Mean-field theory and entanglement in the XY model on a triangle

Each site has a spin ½ with Pauli matrices X, Y, Z, and a string is a product of these. Is the lowest energy of a product of single-site states also a lower bound on the lowest eigenvalue E₀?
  (a) H = −4X₁X₂ − 4X₁X₃ − 2X₂X₃ − 2Y₁Y₂ − 2Y₁Y₃ − 3Y₂Y₃
  (b) H = −X₁X₂ − 3X₁X₃ − 3X₂X₃ + 2Y₁Y₂ + 2Y₁Y₃ + 2Y₂Y₃

Bounds are rounded outwards (lower ones down, upper ones up). Percentages come from the rounded numbers as printed.

(a) Such a product, with Bloch vectors (xᵢ, yᵢ, zᵢ), has the energy E = −4x₁x₂ − 4x₁x₃ − 2x₂x₃ − 2y₁y₂ − 2y₁y₃ − 3y₂y₃. Each vector has length at most 1, so with one Lagrange multiplier for each site,
  L = 8(x₁² + y₁²) + 6(x₂² + y₂²) + 6(x₃² + y₃²) ≤ 20,
and completing the squares gives
  2E + L = 2(2x₁ − x₂ − x₃)² + 4(x₂ − x₃)² + (1/2)(4y₁ − y₂ − y₃)² + (1/22)(11y₂ − 7y₃)² + (36/11)y₃².
So every product of single-site states, and every mixture of them, has E ≥ −10.

Now allow entanglement, and take the state (unnormalized, with Z = 1 on ↑):
  4|↑↑↓⟩ + 4|↑↓↑⟩ − |↑↓↓⟩ + 4|↓↑↑⟩ − |↓↑↓⟩ − |↓↓↑⟩ + |↓↓↓⟩ on sites 1, 2 and 3, with ⟨X₁X₂⟩ = ⟨X₁X₃⟩ = ⟨X₂X₃⟩ = 21/26, ⟨Y₁Y₂⟩ = ⟨Y₁Y₃⟩ = ⟨Y₂Y₃⟩ = 1/2
This gives ⟨H⟩ = −4·(21/26) − 4·(21/26) − 2·(21/26) − 2·(1/2) − 2·(1/2) − 3·(1/2) = −301/26 ≤ −11.5769. That is 16% deeper than the bound on products. So mean-field theory gives no lower bound, and every ground state is entangled.

On any set of mutually anticommuting strings P, Σ⟨P⟩² ≤ 1, because the operator Σ⟨P⟩P has the mean Σ⟨P⟩² and squares to that same number. These inequalities can be added with weights. The weighted sets
  3 × {X₁X₃, Y₁Y₂}
  1 × {X₁X₂, Y₁Y₃}
  2 × {X₂X₃, Y₁Y₃}
  3 × {X₁X₂, Y₂Y₃}
  1 × {X₁X₃, Y₂Y₃}
add up to 4⟨X₁X₂⟩² + 4⟨X₁X₃⟩² + 2⟨X₂X₃⟩² + 3⟨Y₁Y₂⟩² + 3⟨Y₁Y₃⟩² + 4⟨Y₂Y₃⟩² ≤ 10. By Cauchy–Schwarz, with each squared coupling divided by its coefficient in that sum,
  ⟨H⟩² ≤ 10·(16/4 + 16/4 + 4/2 + 4/3 + 4/3 + 9/4) = 895/6,
so all states have ⟨H⟩ ≥ −12.2134.

Hence −12.2134 ≤ E₀ ≤ −11.5769, a gap of 5.5% of the trial energy's depth below the spectrum's mean (at 0). Numerically (uncertified) E₀ ≈ −11.5928, so the lower bound has 98% of the slack.

(b) Here E = −x₁x₂ − 3x₁x₃ − 3x₂x₃ + 2y₁y₂ + 2y₁y₃ + 2y₂y₃. With
  L = 4(x₁² + y₁²) + 4(x₂² + y₂²) + 6(x₃² + y₃²) ≤ 14,
we have
  2E + L = (3/2)(−x₁ − x₂ + 2x₃)² + (5/2)(x₁ − x₂)² + (2y₁ + y₂ + y₃)² + (1/3)(3y₂ + y₃)² + (14/3)y₃².
So every product of single-site states has E ≥ −7.

Now allow entanglement, and take the state:
  5|↑↑↑⟩ + 3|↑↑↓⟩ + 3|↑↓↑⟩ + 3|↑↓↓⟩ + 3|↓↑↑⟩ + 3|↓↑↓⟩ + 3|↓↓↑⟩ + 5|↓↓↓⟩ on sites 1, 2 and 3, with ⟨X₁X₂⟩ = ⟨X₁X₃⟩ = ⟨X₂X₃⟩ = 12/13, ⟨Y₁Y₂⟩ = ⟨Y₁Y₃⟩ = ⟨Y₂Y₃⟩ = −3/13
This gives ⟨H⟩ = −12/13 − 3·(12/13) − 3·(12/13) + 2·(−3/13) + 2·(−3/13) + 2·(−3/13) = −102/13 ≤ −7.8461. That is 12% deeper than the bound on products, so the ground state is entangled.

The weighted sets
  5 × {X₁X₃, Y₁Y₂}
  2 × {X₂X₃, Y₁Y₂}
  7 × {X₂X₃, Y₁Y₃}
  3 × {X₁X₂, Y₂Y₃}
  4 × {X₁X₃, Y₂Y₃}
add up to 3⟨X₁X₂⟩² + 9⟨X₁X₃⟩² + 9⟨X₂X₃⟩² + 7⟨Y₁Y₂⟩² + 7⟨Y₁Y₃⟩² + 7⟨Y₂Y₃⟩² ≤ 21. By Cauchy–Schwarz,
  ⟨H⟩² ≤ 21·(1/3 + 9/9 + 9/9 + 4/7 + 4/7 + 4/7) = 85,
so all states have ⟨H⟩ ≥ −√85 ≥ −9.2196.

Hence −9.2196 ≤ E₀ ≤ −7.8461, a gap of 18% of the trial energy's depth below the spectrum's mean (at 0). Numerically E₀ ≈ −7.8678, so the lower bound has 98% of the slack.